Random isotopes in a harmonic lattice of corner-sharing octahedra: the zero-point energy

Atoms of mass 1 on an infinite lattice of corner-sharing octahedra move in three dimensions. A spring along the unit vector d costs ½K(d·(x_i − x_j))², with K = 1 to first neighbours (4 springs per atom). Independently, with probability 1/2, each atom has its mass multiplied by 1/2.
Bound the quantum ground-state energy per atom, e, with ħ = 1.

Bounds and ranges, including those in percent, are rounded outwards (lower ends down, upper ends up). Gaps and other percentages come from the printed bounds.

Let ξ = 1 or 2 be the factor on an atom's inverse mass, so that ξ_k = ⟨ξᵏ⟩ = 3/2, 5/2, 9/2, 17/2, 33/2. With D the force-constant matrix in mass-weighted coordinates, e = ½ tr √D per atom. This is 2.26426 to 2.26789 if every ξ = 1, and 3.20215 to 3.20727 if every ξ = 2. It is jointly concave in the ξ's and, as a trace norm, jointly convex in their square roots. By Jensen's inequality, the uniform crystal with ξ = 3/2 gives e ≤ 2.7776, and that with ξ = 1.457 ≤ ⟨√ξ⟩² gives e ≥ 2.7331. The latter is also the energy of two pure domains, up to rounding, and in that form e ≥ 1/2 × 2.26426 + 1/2 × 3.20215 ≥ 2.7332.

At most μ₀ = 3 modes per atom can have ω > 0. The moments μ_k = tr Dᵏ per atom are sums over closed walks on the atoms. Staying has the matrix weight Σ K ddᵀ/m, and stepping along a spring −K ddᵀ/m. Using one atom j times brings a factor ξ_j:
μ₁ = 8ξ₁ = 12
μ₂ = 24ξ₂ + 8ξ₁² = 78
μ₃ = 80ξ₃ + 72ξ₁ξ₂ + 2ξ₁³ = 2547/4
μ₄ = 288ξ₄ + 320ξ₁ξ₃ + 152ξ₂² + 64ξ₁²ξ₂ = 5918
μ₅ = 1088ξ₅ + 1440ξ₁ξ₄ + 1320ξ₂ξ₃ + 440ξ₁²ξ₃ + 410ξ₁ξ₂² + 20ξ₁³ξ₂ = 119259/2

Now 2e sums ω over the modes, and μ_k sums ω²ᵏ. By Hölder's inequality, e ≤ ½√(μ₀μ₁) ≤ 3.0000 and e ≥ ½√(μ₁³/μ₂) ≥ 2.3533. Polynomials that are nonnegative for ω ≥ 0 and have no odd power beyond ω, summed over the modes, do better:
(ω − 1.5)²(ω − 3)²(ω² + 9ω + 24.75) = ω⁶ − 27ω⁴ + 379.6875ω² − 820.125ω + 501.1875 ≥ 0, so 1640.25e ≤ 501.1875μ₀ + 379.6875μ₁ − 27μ₂ + μ₃, or e ≤ 2.7987.
ω(ω − 2)²(ω − 3)²(31ω³ + 310ω² + 1111ω + 1500) = 31ω⁸ − 842ω⁶ + 8623ω⁴ − 50004ω² + 54000ω ≥ 0, so 108000e ≥ 50004μ₁ − 8623μ₂ + 842μ₃ − 31μ₄, or e ≥ 2.5938.

Such polynomials with n double roots need the moments up to μ_2n, and the best roots are Gauss nodes. The moments are exact, from an expansion in the fluctuations of ξ with the listed number of terms.
n | μ_2n/μ_(2n−1) | terms | e ≥ | e ≤ | gap/upper bound | seconds from n − 1 to n
2 | 9.29 | 2928 | 2.603 | 2.798 | 7.0% | 0.007
3 | 10.6 | 25848 | 2.675 | 2.760 | 3.1% | 0.04
4 | 11.3 | 214248 | 2.705 | 2.749 | 1.6% | 0.4
5 | 11.8 | 1732224 | 2.7204 | 2.7445 | 0.88% | 4
The moments haven't caught up with the lower bound from uniform crystals, and 2.7332 ≤ e ≤ 2.7445.

The random mixture lies at most 0.42% above two pure domains. At other probabilities, with n = 4 or the domains for the lower bound:
probability | μ₁ | μ₂ | e ≥ | e ≤ | excess over domains
0.1 | 8.8 | 40.88 | 2.3580 (domains) | 2.3701 | at most 0.52%
0.25 | 10 | 54.5 | 2.4987 (domains) | 2.5132 | at most 0.58%
0.75 | 14 | 102.5 | 2.9676 (domains) | 2.9825 | at most 0.50%
0.9 | 15.2 | 117.68 | 3.1083 (domains) | 3.1216 | at most 0.43%